Two strictly correlated electrons in a harmonic dot

In the continuous plane, two electrons have the angle-averaged density ρ of oscillator orbitals of unit length. By radial nodes and angular momentum, the occupations are 6/5 in (0, 0) and 4/5 in (0, 1). Pairs at distance d repel with w = 1/d − 1/√(d² + 4). V is the least mean repulsion of any plan, a joint distribution of the two positions with density ρ.

Bounds on the repulsion are rounded outwards (lower ones down, upper ones up). Gaps come from the printed numbers.

The distance is at most r₁ + r₂, with equality on opposite sides of the centre. Its mean is therefore at most ∫rρ ≈ 1.2·0.8862 + 0.8·1.329 ≈ 2.127, and as w is falling and convex, V ≥ w(∫rρ) ≥ 0.127. Convexity also makes it best to match small radii with large ones, since swapping partners brings two distances closer together whenever one pair has both larger radii. With N(r) the mean number within r, the optimal plan has N(r₁) = t and N(r₂) = 2 − t, for t uniform in (0, 1). The two radii meet at r = 1.02.

To bound its energy, cut t into K equal slices. Since w is convex, a pair's mean repulsion in a slice is at least w at its mean distance (Jensen), and at most the chord of w there, drawn across all distances that the positions' ranges allow (w at the least, if they are unbounded). For K = 5, with the chords from unrounded radii:
t | inner radius | outer radius | mean distance | repulsion ≥ | ≤
0 to 0.2 | 0 to 0.415 | 1.76 to ∞ | 0.275 + 2.06 | 0.103 | 0.192
0.2 to 0.4 | 0.415 to 0.597 | 1.50 to 1.76 | 0.510 + 1.62 | 0.127 | 0.132
0.4 to 0.6 | 0.597 to 0.747 | 1.32 to 1.50 | 0.6736 + 1.404 | 0.134 | 0.138
0.6 to 0.8 | 0.747 to 0.885 | 1.16 to 1.32 | 0.8167 + 1.236 | 0.138 | 0.141
0.8 to 1 | 0.885 to 1.02 | 1.02 to 1.16 | 0.953 + 1.09 | 0.139 | 0.142

Averaging over the slices, with the last upper bound standing for V in gap/V:
K | V ≥ | V ≤ | gap/V | time
1 | 0.127 | 0.535 | 316% | <0.01 s
2 | 0.128 | 0.229 | 78% | <0.01 s
5 | 0.1282 | 0.1490 | 16% | <0.01 s
20 | 0.12886 | 0.13100 | 1.7% | 0.03 s
100 | 0.128916 | 0.129111 | 0.15% | 0.1 s
500 | 0.1289247 | 0.1289459 | 0.016% | 0.8 s

The dual certificate is the Kantorovich potential u, with u′(r) = w′(r + f), where f is the partner's radius, and u(∞) = 0. Then u(r₁) + u(r₂) − w(d) is greatest on the plan, where it equals 0.391, so V = ∫ρu − 0.391. Uncertified values:
r | N(r) | f | w(r + f) | u(r) | u(f)
0.091 | 0.010 | 2.57 | 0.075 | 0.386 | 0.080
0.2 | 0.048 | 2.193 | 0.097 | 0.377 | 0.111
0.36 | 0.152 | 1.86 | 0.116 | 0.360 | 0.147
0.51 | 0.298 | 1.62 | 0.127 | 0.341 | 0.178
0.64 | 0.455 | 1.45 | 0.133 | 0.322 | 0.202
0.75 | 0.604 | 1.31 | 0.137 | 0.306 | 0.221
0.85 | 0.748 | 1.20 | 0.139 | 0.291 | 0.238
0.95 | 0.896 | 1.09 | 0.140 | 0.276 | 0.255
1.1 | 1.115 | 0.943 | 0.140 | 0.253 | 0.277
1.2 | 1.253 | 0.849 | 0.139 | 0.238 | 0.292
1.5 | 1.599 | 0.597 | 0.132 | 0.194 | 0.329
1.9 | 1.868 | 0.335 | 0.114 | 0.142 | 0.363